Casimir bounds for a Heisenberg magnet in a field on the infinite kagome lattice

Site i has spin sᵢ and spin vector Sᵢ (ħ = 1), for which its name also stands. Letters name the sites of a cell, subscripts give the cell's coordinates, and H is the sum of h over all translations. Enclose the ground-state energy per cell, e₀, for
  (a) h = a₀₀·b₀₀ + a₀₀·c₀₀ + b₀₀·c₀₀ + 2a₁₀·b₀₀ + 2a₀₁·c₀₀ + 2b₀₁·c₁₀ − 6(a₀₀ᶻ + b₀₀ᶻ + c₀₀ᶻ), with all spins 3/2
  (b) h = a₀₀·b₀₀ + a₀₀·c₀₀ + b₀₀·c₀₀ + a₁₀·b₀₀ + a₀₁·c₀₀ + b₀₁·c₁₀ − 5(a₀₀ᶻ + b₀₀ᶻ + c₀₀ᶻ), with all spins 1

(a) Giving each term its own lowest eigenvalue, e₀ ≥ −243/4. Larger blocks can do better, and the addition of angular momenta solves some of them. Translates of a term count as the same term.

Two groups of sites whose spins add up to p and q have, at total spin S, a scalar product of at least [S(S+1) − p(p+1) − q(q+1)]/2. When a block's field μ equals one of its allowed values of S, S(S+1)/2 − μS is least there. Allowing single bonds to take shares of the field, write h as the sum of the left sides in
  2[a₀₁·c₀₀ − (c₀₀ + a₀₁)ᶻ] ≥ 2[(2 − 2·(15/4))/2 − 1] = −15/2
  2[a₁₀·b₀₀ − (b₀₀ + a₁₀)ᶻ] ≥ −15/2
  a₀₀·b₀₀ − (a₀₀ + b₀₀)ᶻ ≥ (2 − 2·(15/4))/2 − 1 = −15/4
  a₀₀·c₀₀ − (a₀₀ + c₀₀)ᶻ ≥ −15/4
  2[b₀₁·c₁₀ − (c₁₀ + b₀₁)ᶻ] ≥ −15/2
  b₀₀·c₀₀ − (b₀₀ + c₀₀)ᶻ ≥ −15/4
The shared terms add up: −2 − 2 − 1 − 1 = −6 for a₀₀ᶻ; −2 − 1 − 2 − 1 = −6 for c₀₀ᶻ, b₀₀ᶻ. So e₀ ≥ −135/4 = −33.75.

If the spins of two groups of sites add up to p ≥ q, the scalar product of their spin vectors is at least −q(p + 1). Allowing stars (a site with some of its neighbours), write h as the sum of the left sides in
  (5/4)[a₀₁·c₀₀ − 2(c₀₀ + a₀₁)ᶻ] ≥ (5/4)[(6 − 2·(15/4))/2 − 4] = −95/16
  (5/4)[a₁₀·b₀₀ − 2(b₀₀ + a₁₀)ᶻ] ≥ −95/16
  (1/4)[a₀₀·b₀₀ − 2(a₀₀ + b₀₀)ᶻ] ≥ (1/4)[(6 − 2·(15/4))/2 − 4] = −19/16
  (1/4)[a₀₀·c₀₀ − 2(a₀₀ + c₀₀)ᶻ] ≥ −19/16
  (5/4)[b₀₁·c₁₀ − 2(c₁₀ + b₀₁)ᶻ] ≥ −95/16
  (1/4)[b₀₀·c₀₀ − 2(b₀₀ + c₀₀)ᶻ] ≥ −19/16
  (3/8)a₁₁·(c₁₀ + b₀₁ + b₁₁ + c₁₁) ≥ −(3/8)·(3/2)·7 = −63/16
  (3/8)b₀₁·(c₁₀ + a₀₁ + c₀₁ + a₁₁) ≥ −63/16
  (3/8)c₁₀·(a₁₀ + b₁₀ + b₀₁ + a₁₁) ≥ −63/16
Here 5/4 + 3/8 + 3/8 = 2 for a₀₁·c₀₀, a₁₀·b₀₀, b₀₁·c₁₀; −(5/4)·2 − (5/4)·2 − (1/4)·2 − (1/4)·2 = −6 for a₀₀ᶻ; −(5/4)·2 − (1/4)·2 − (5/4)·2 − (1/4)·2 = −6 for c₀₀ᶻ, b₀₀ᶻ; 1/4 + 3/8 + 3/8 = 1 for a₀₀·b₀₀, a₀₀·c₀₀, b₀₀·c₀₀. So e₀ ≥ −531/16 = −33.1875.

Over all pairs of a group with total spin S, Σ Sᵢ·Sⱼ = [S(S+1) − Σ sᵢ(sᵢ+1)]/2. Allowing fully connected groups, write h as the sum of the left sides in
  a₀₀·b₀₀ + a₀₀·c₀₀ + b₀₀·c₀₀ − (3/2)(a₀₀ + b₀₀ + c₀₀)ᶻ ≥ (15/4 − 3·(15/4))/2 − 9/4 = −6
  (1/2)[c₁₀·b₀₁ + c₁₀·a₁₁ + b₀₁·a₁₁ − (3/2)(c₁₀ + b₀₁ + a₁₁)ᶻ] ≥ (1/2)[(15/4 − 3·(15/4))/2 − 9/4] = −3
  (3/2)[c₁₀·b₀₁ + c₁₀·a₁₁ + b₀₁·a₁₁ − (5/2)(c₁₀ + b₀₁ + a₁₁)ᶻ] ≥ (3/2)[(35/4 − 3·(15/4))/2 − 25/4] = −45/4
Here −1·(3/2) − (1/2)·(3/2) − (3/2)·(5/2) = −6 for a₀₀ᶻ, b₀₀ᶻ, c₀₀ᶻ; 1/2 + 3/2 = 2 for b₀₁·c₁₀, a₀₁·c₀₀, a₁₀·b₀₀. So e₀ ≥ −81/4 = −20.25.

For an upper bound, take the state, repeated in every cell, with
  b₀₁ and c₁₀ + a₁₁ (spin 3) coupled to spin 3/2 up, with scalar product −6 and ⟨c₁₀ᶻ⟩ = ⟨a₁₁ᶻ⟩ = 6/5, ⟨b₀₁ᶻ⟩ = −9/10
In a group of sites at its largest spin p, Sᵢ acts as sᵢ/p times the group's spin, and an inner bond gives sᵢsⱼ. The moments follow from a rule: if spins p and q are coupled to total spin S with Sᶻ = S, the first has the mean z component [S(S+1) + p(p+1) − q(q+1)]/(2S + 2). A bond between separate factors of the state gives ⟨Sᵢᶻ⟩⟨Sⱼᶻ⟩. This gives ⟨h⟩ = (6/5)·(−9/10) + (6/5)·(6/5) + (−9/10)·(6/5) + 2·(−3) + 2·(9/4) + 2·(−3) − 6·(3/2) = −17.22.

Hence −20.25 ≤ e₀ ≤ −17.22, a gap of 18% of the trial energy's depth below the spectrum's mean (at 0).

(b) Term by term, e₀ ≥ −27.

Allowing single bonds to take shares of the field, write h as the sum of the left sides in
  (1/2)[a₀₁·c₀₀ − (c₀₀ + a₀₁)ᶻ] ≥ (1/2)[(2 − 2·2)/2 − 1] = −1
  (1/2)[a₀₁·c₀₀ − 2(c₀₀ + a₀₁)ᶻ] ≥ (1/2)[(6 − 2·2)/2 − 4] = −3/2
  a₁₀·b₀₀ − (b₀₀ + a₁₀)ᶻ ≥ (2 − 2·2)/2 − 1 = −2
  (1/2)[a₀₀·b₀₀ − (a₀₀ + b₀₀)ᶻ] ≥ −1
  (1/2)[a₀₀·b₀₀ − 2(a₀₀ + b₀₀)ᶻ] ≥ −3/2
  a₀₀·c₀₀ − (a₀₀ + c₀₀)ᶻ ≥ −2
  b₀₁·c₁₀ − (c₁₀ + b₀₁)ᶻ ≥ −2
  (1/2)[b₀₀·c₀₀ − (b₀₀ + c₀₀)ᶻ] ≥ −1
  (1/2)[b₀₀·c₀₀ − 2(b₀₀ + c₀₀)ᶻ] ≥ −3/2
Here 1/2 + 1/2 = 1 for a₀₁·c₀₀, a₀₀·b₀₀, b₀₀·c₀₀; −1/2 − (1/2)·2 − 1 − 1/2 − (1/2)·2 − 1 = −5 for a₀₀ᶻ; −1/2 − (1/2)·2 − 1 − 1 − 1/2 − (1/2)·2 = −5 for c₀₀ᶻ; −1 − 1/2 − (1/2)·2 − 1 − 1/2 − (1/2)·2 = −5 for b₀₀ᶻ. So e₀ ≥ −27/2 = −13.5. Allowing stars gains nothing.

Allowing fully connected groups, write h as the sum of the left sides in
  a₀₀·b₀₀ + a₀₀·c₀₀ + b₀₀·c₀₀ − 3(a₀₀ + b₀₀ + c₀₀)ᶻ ≥ (12 − 3·2)/2 − 9 = −6
  c₁₀·b₀₁ + c₁₀·a₁₁ + b₀₁·a₁₁ − 2(c₁₀ + b₀₁ + a₁₁)ᶻ ≥ (6 − 3·2)/2 − 4 = −4
Here −1·3 − 1·2 = −5 for a₀₀ᶻ, b₀₀ᶻ, c₀₀ᶻ. So e₀ ≥ −10.

For an upper bound, take the state, repeated under the translations (x, y) with y even, with
  c₁₀ and a₁₀ + b₁₀ + b₀₁ + a₁₁ (spin 4) coupled to spin 4 up, with scalar product −1 and ⟨a₁₀ᶻ⟩ = ⟨b₁₀ᶻ⟩ = ⟨b₀₁ᶻ⟩ = ⟨a₁₁ᶻ⟩ = 19/20, ⟨c₁₀ᶻ⟩ = 1/5
  c₀₁ᶻ = 1
Two cells give e₀ ≤ [1 − 1/4 − 1/4 + (19/20)·(19/20) − 1/4 − 1/4 + (19/20)·(19/20) + 19/20 + 19/20 + 1 + 19/20 + 19/20 − 5·5]/2 = −9.1975.

Hence −10 ≤ e₀ ≤ −9.1975, a gap of 8.7% of the trial energy's depth below the spectrum's mean (at 0).